Squares of differential operators for a quartic dispersion

(a) On the line, with p = −i d/dx, let H = p⁴ + 6px²p + (1/2)x⁴. Enclose E₀, the infimum of ⟨H⟩.
(b) As in (a), with H = p⁴ + 6px²p + 4x⁴.

Bounds are rounded outwards (lower ones down, upper ones up). Gaps and percentages come from the rounded numbers as printed.

(a) H is real, so take ψ real. Products are reduced by parts: ∫fψψ′ = −½∫f′ψ², ∫fψ′ψ″ = −½∫f′ψ′² and ∫fψψ″ = ∫(½f″ψ² − fψ′²).

The squares
  ‖ψ″ − (7/10)x²ψ + (17/20)ψ‖² = ⟨p⁴ + (7/5)px²p − (17/10)p² + (49/100)x⁴ − (119/100)x² − 271/400⟩
  (1/100)‖x²ψ − (1/2)ψ‖² = ⟨(1/100)x⁴ − (1/100)x² + 1/400⟩
  (23/5)‖xψ′‖² = ⟨(23/5)px²p⟩
  (17/10)‖ψ′ + (14/17)xψ‖² = ⟨(17/10)p² + (98/85)x² − 7/5⟩
  (4/85)‖xψ‖² = ⟨(4/85)x²⟩
add up to ⟨H − 83/40⟩, so E₀ ≥ 83/40 > 2.07.

Mixing xψ′ into the squares does better:
  ‖ψ″ + (7/10)x²ψ + (27/10)xψ′ + (7/5)ψ‖² = ⟨p⁴ + (589/100)px²p − (11/2)p² + (49/100)x⁴ − (371/100)x² − 21/50⟩
  (1/100)‖x²ψ + xψ′ + 2ψ‖² = ⟨(1/100)px²p + (1/100)x⁴ + (1/100)x² + 1/50⟩
  (1/10)‖xψ′‖² = ⟨(1/10)px²p⟩
  (11/2)‖ψ′ + (9/11)xψ‖² = ⟨(11/2)p² + (81/22)x² − 9/2⟩
  (1/55)‖xψ‖² = ⟨(1/55)x²⟩
These add up to ⟨H − 49/10⟩, so E₀ ≥ 49/10 = 4.9.

The state e^(−x²/2) has ⟨p⁴⟩ = 3/4, ⟨px²p⟩ = 3/4 and ⟨x⁴⟩ = 3/4, so E₀ ≤ 3/4 + 9/2 + 3/8 = 45/8 < 5.63.

So 4.90 ≤ E₀ ≤ 5.63, a gap of 33% of the height above the least value of H's Weyl symbol (2.23). Numerically (uncertified) E₀ ≈ 5.233. On the same scale the lower bounds 2.07 and 4.90 miss it by 142% and 15%, and the upper by 18%.

(b) The squares
  ‖ψ″ − 2x²ψ + (4/3)ψ‖² = ⟨p⁴ + 4px²p − (8/3)p² + 4x⁴ − (16/3)x² − 20/9⟩
  2‖xψ′‖² = ⟨2px²p⟩
  (8/3)‖ψ′ + (11/8)xψ‖² = ⟨(8/3)p² + (121/24)x² − 11/3⟩
  (7/24)‖xψ‖² = ⟨(7/24)x²⟩
add up to ⟨H − 53/9⟩, so E₀ ≥ 53/9 > 5.888.

Mixing xψ′ into the squares does better:
  ‖ψ″ + 2x²ψ + (63/20)xψ′ + (8/5)ψ‖² = ⟨p⁴ + (2369/400)px²p − (127/20)p² + 4x⁴ − (25/2)x² + 38/25⟩
  (31/400)‖xψ′ + (4/31)ψ‖² = ⟨(31/400)px²p − 27/3100⟩
  (127/20)‖ψ′ + (178/127)xψ‖² = ⟨(127/20)p² + (7921/635)x² − 89/10⟩
  (33/1270)‖xψ‖² = ⟨(33/1270)x²⟩
These add up to ⟨H − 4581/620⟩, so E₀ ≥ 4581/620 > 7.388.

The state e^(−3x²/4) has ⟨p⁴⟩ = 27/16, ⟨px²p⟩ = 3/4 and ⟨x⁴⟩ = 1/3, so E₀ ≤ 27/16 + 9/2 + 4/3 = 361/48 < 7.521.

So 7.388 ≤ E₀ ≤ 7.521, a gap of 3.0% of the height above the least value of H's Weyl symbol (4.47). Numerically (uncertified) E₀ ≈ 7.4666. On the same scale the lower bounds 5.888 and 7.388 miss it by 35% and 1.8%, and the upper by 1.2%.